The lowest band of an electron near a hard edge in a uniform magnetic field

H = −∂²/∂x² + (−i∂/∂y − A(x))² + V(x) acts in the continuum half-plane, with ψ = 0 at x = 0. The field B = A′ is 1 for 0 < x < 1.5 and 1 for x > 1.5, and A(0) = 0. V is −0.5 for 0 < x < 1.5, and otherwise 0. Enclose E, the bottom of the spectrum.

Bounds are rounded outwards (lower ones down, upper ones up), and the least values of G and the parabolas' minima are rounded down. Gaps come from the printed numbers.

Here A = x and x in turn. For ψ = e^(iky)f(x), the potential for f is (A − k)² + V, with lowest level E(k). The commutator of the two velocities gives H ≥ B + V ≥ 0.5. Keeping some kinetic energy, H ≥ −0.2775∂²/∂x² + 0.85B + V, a potential with steps 0.35 and 0.85 whose spectrum starts above 0.796.

From above, take f = 4x − x² on 0 < x < 4, and 0 elsewhere.
x | ∫f² | ∫f′² | ∫Af² | ∫A²f²
0 to 1.5 | 1503/160 | 21/2 | 6399/640 | 51759/4480
1.5 to 4 | 2375/96 | 65/6 | 22375/384 | 388375/2688
The best k is ⟨A⟩ ≈ 2.0000, with energy 0.6250 + 4.5714 − 4.0000 − 0.1376 (the last from V), so E ≤ 1.059.

At k = 1.8, for any continuous F, expanding ∫(f′ + Ff)² ≥ 0 bounds E(k) by the least of G = F′ − F² + (A − 1.8)² + V.
x | F | G | least
0 to 0.25 | −2 + 2.04x | 0.78 + 4.56x − 3.1616x² | 0.780
0.25 to 0.5 | −1.76 + 1.08x | 0.7224 + 0.2016x − 0.1664x² | 0.762
0.5 to 0.75 | −1.76 + 1.08x | 0.7224 + 0.2016x − 0.1664x² | 0.780
0.75 to 1 | −1.76 + 1.08x | 0.7224 + 0.2016x − 0.1664x² | 0.757
1 to 1.25 | −1.8 + 1.12x | 0.62 + 0.432x − 0.2544x² | 0.762
1.25 to 1.5 | −1.9 + 1.2x | 0.33 + 0.96x − 0.44x² | 0.780
1.5 to 1.75 | −1.24 + 0.76x | 2.4624 − 1.7152x + 0.4224x² | 0.754
1.75 to 2 | −1.31 + 0.8x | 2.3239 − 1.504x + 0.36x² | 0.755
2 to 2.25 | −1.31 + 0.8x | 2.3239 − 1.504x + 0.36x² | 0.753
2.25 to 2.5 | −1.31 + 0.8x | 2.3239 − 1.504x + 0.36x² | 0.762
2.5 to 2.75 | −1.21 + 0.76x | 2.5359 − 1.7608x + 0.4224x² | 0.773
2.75 to 3 | −0.88 + 0.64x | 3.1056 − 2.4736x + 0.5904x² | 0.768
above 3 | −1.96 + x | 0.3984 + 0.32x | 1.358
So E(1.8) ≥ 0.753, against an uncertified estimate of 0.914. That is weaker than the commutator bound.

Outside −2.5 ≤ k ≤ 4, |A − k| ≥ 2.5 for 0 ≤ x ≤ 1.5. Any zero of A − k then has 2.5 magnetic lengths of uniform field on each side. Cut out with Neumann ends, that oscillator starts above 0.98|B|, and the potential is higher everywhere else, so E(k) ≥ 0.98. In between, E(k) − k² is a minimum of functions linear in k, so it's concave and lies above its chords. Fine step potentials bound E(k) at each node:
k | E(k) ≥ | parabola below E back to the last node (rounded) | its minimum
−2.5 | 13.490 | – | –
1 | 1.171 | k² − 2.0197k + 2.1907 | 1.171 at 1
1.6 | 0.928 | k² − 3.0050k + 3.1760 | 0.918 at 1.50
1.73 | 0.916 | k² − 3.4223k + 3.8437 | 0.915 at 1.71
1.8 | 0.914 | k² − 3.5586k + 4.0794 | 0.913 at 1.779
1.89 | 0.914 | k² − 3.6900k + 4.3160 | 0.911 at 1.845
2 | 0.919 | k² − 3.84455k + 4.60809 | 0.912 at 1.92
2.2 | 0.935 | k² − 4.1200k + 5.1590 | 0.915 at 2.06
2.5 | 0.963 | k² − 4.6067k + 6.2297 | 0.924 at 2.30
3 | 0.991 | k² − 5.4440k + 8.3230 | 0.913 at 2.72
3.5 | 0.998 | k² − 6.4860k + 11.4490 | 0.931 at 3.24
4 | 0.999 | k² − 7.4980k + 14.9910 | 0.935 at 3.75
The weakest stretch, 1.8 to 1.89, gives E ≥ 0.911.

Finite elements at k = 1.828 give E ≤ 0.914017. Adding nodes where the bound is weakest, with each E(k) bounded to five places:
nodes | weakest k | lower | gap/max abs(B) | seconds
2 | 1.71 | −4.3 | 5.2 | 0.4
4 | 1.15 | 0.19 | 0.72 | 0.7
7 | 1.63 | 0.77 | 0.14 | 1
11 | 1.73 | 0.9098 | 0.0042 | 2
16 | 1.78 | 0.91373 | 2.9e-4 | 2
18 | 1.81 | 0.913924 | 9.3e-5 | 3
With 18 nodes, the parabolas stay above the unrounded upper bound outside [1.8, 1.86], so any minimizing k lies there.

At k = 1.828, ⟨x⟩ ≈ 1.83, ⟨(A − k)²⟩ ≈ 0.435 and E″ ≈ 0.45, and the regions hold 0.3274 and 0.6726 of the state (uncertified). The band dips at least 0.085 below the bulk Landau level 1.